The quadrupole moment Θ_zz of ICl₂⁻ from energy bounds alone

ICl₂⁻ is linear, in the order Cl–I–Cl along z. It has Cl–I = 2.63 Å. Ĥ is the Coulomb Hamiltonian of 10 electrons (50 more are frozen) in 8 orbitals: 3πg⁴ 8σg² 4πu⁴ of Hartree–Fock (RHF) in def2-TZVP (whose core potential replaces a further 28 electrons, not counted in the labels), and the span of their 3 most occupied MP2 natural virtuals. Its rounded integrals define a finite-basis problem, not the continuum one. Energies are in mEh, with totals counted from E(RHF) = −1215.777 Eh. The Fock levels are 3πg −268, 8σg −225, 4πu −208, 7σu 253 and 4πg 648. Percentages are uncertified weights of vectors in excitations i → a of the RHF determinant (only the largest are listed).

ψ is the lowest of 178 ¹Ag states (in D₂h), and A is the quadrupole moment Θ_zz, ½Σq(3z² − r²) over all charges q, about the centre of nuclear charge (in ea₀²). Operators are projected on these states. Enclose ⟨A⟩ in ψ from the concavity of the lowest energy of Ĥ + λA, using a sharp floor under the second level and these trial states, found anew at each λ in fixed orbitals: configuration interaction truncated by excitation rank. Bounds are rounded outwards. Widths are taken from the printed bounds; other table entries, intermediate steps and diagnostics use unrounded values.

As exceptions, the worked example's bounds on ⟨A⟩, its δ, each λ* and ratios quoted in the text come from the printed numbers. The Ritz bound U is rounded up, and Temple's L down.

Shell by shell, RHF gives 152.259 (nuclei and frozen electrons) − 4×23.341 (3πg) − 2×24.626 (8σg) − 4×8.482 (4πu) ≈ −24.29. A's spectrum lies between A₋ = −56 and A₊ = 50. With ψ as a trial state, the lowest ¹Ag level of Ĥ + λ(A + 24) obeys E₀(λ) ≤ E₀(0) + λ(⟨A⟩ + 24). So ⟨A⟩ is enclosed by a Ritz bound U ≥ E₀(0) and Temple's L = E − σ²/(β − E) ≤ E₀(±λ), where E and σ are a trial state's mean energy and spread. β is the second level (at λ = 0, 93% 4πu² → 7σu²) rounded down, and is proved by an untimed Cholesky factorization after lifting the lowest state. λ is in mEh per ea₀².

CISDT (68 functions) has U = −20.318. At λ = 2, L = −20.7849 − 18.112²/(392 + 20.7849) ≈ −21.580, so ⟨A⟩ ≥ −24 + (−21.580 + 20.318)/2 ≈ −24.7. At λ = −2, L = −22.0579 − 21.901²/(410 + 22.0579) ≈ −23.169, so ⟨A⟩ ≤ −24 + (−20.318 + 23.169)/2 ≈ −22.5.
λ | E | σ | β | L | ⟨A⟩
−10 | −53.318 | 28.1 | 346 | −55.294 | ≤ −20.5
−5 | −29.047 | 24.5 | 413 | −30.407 | ≤ −21.9
−2 | −22.058 | 21.9 | 410 | −23.169 | ≤ −22.5
−1 | −20.905 | 21.0 | 407 | −21.934 | ≤ −22.3
−0.5 | −20.542 | 20.5 | 405 | −21.530 | ≤ −21.5
0 | −20.318 | 20.0 | 403 | −21.266 | –
0.5 | −20.232 | 19.5 | 400 | −21.142 | ≥ −25.7
1 | −20.283 | 19.1 | 398 | −21.152 | ≥ −24.9
2 | −20.785 | 18.1 | 392 | −21.580 | ≥ −24.7
5 | −25.384 | 15.4 | 371 | −25.983 | ≥ −25.2
10 | −42.559 | 12.4 | 325 | −42.978 | ≥ −26.3

Summed over excited states, the uncertified curvature −E₀″(0) is χ = 2×14.0²/748 (90% 3πg → 4πg) + … ≈ 0.553. If the uncertainty δ = U − L(0) = 0.948 and χ stayed constant, ±λ would give a width of 2δ/λ + χλ, which is least, 2.0, at λ* = √(1.896/0.553) ≈ 1.9. Of the actual 2.2, rounding aside, about 54% comes from curvature, 37% from the errors of L and the rest from the error of U.

For each trial space, trying round λ in a range set by λ*, the excitation gap and A's spread, and with the width in units of 0.613, the distance from RHF's −24.286 to the uncertified true −23.673:
trial | dimension | ms each | δ | λ* | best λ tried | lower | upper | width
RHF | 1 | <0.1 | 53 | 14 | ±10 | −38 | −11 | 44
CISD | 26 | 0.2 | 2.0 | 2.7 | ±2 | −25.5 | −22.2 | 5.4
CISDT | 68 | 0.3 | 0.95 | 1.9 | ±2 | −24.7 | −22.5 | 3.6
CISDTQ | 138 | 0.8 | 0.026 | 0.31 | ±0.2 | −23.87 | −23.49 | 0.62
CISDTQ5 | 166 | 1 | 0.0011 | 0.063 | ±0.05 | −23.710 | −23.636 | 0.12

From CISDT to CISDTQ5, δ shrinks 860-fold and the width 30-fold. The RHF value, −24.2862, is first excluded by CISDTQ, and CISDTQ5 proves that correlation in this space raises ⟨A⟩ by 0.576 to 0.651 ea₀². ⟨A⟩ is negative, as RHF is the first to prove. Of the uncertified shift, 0.613, changes of occupation (chiefly 3πg −0.004, 8σg −0.030, 4πu −0.010, 7σu +0.032 and 4πg +0.013) supply 0.340. The other 0.273 is off-diagonal, A_pq times the density matrix, with its largest term from 3πg–4πg (4×7.50×0.00911 ≈ 0.27).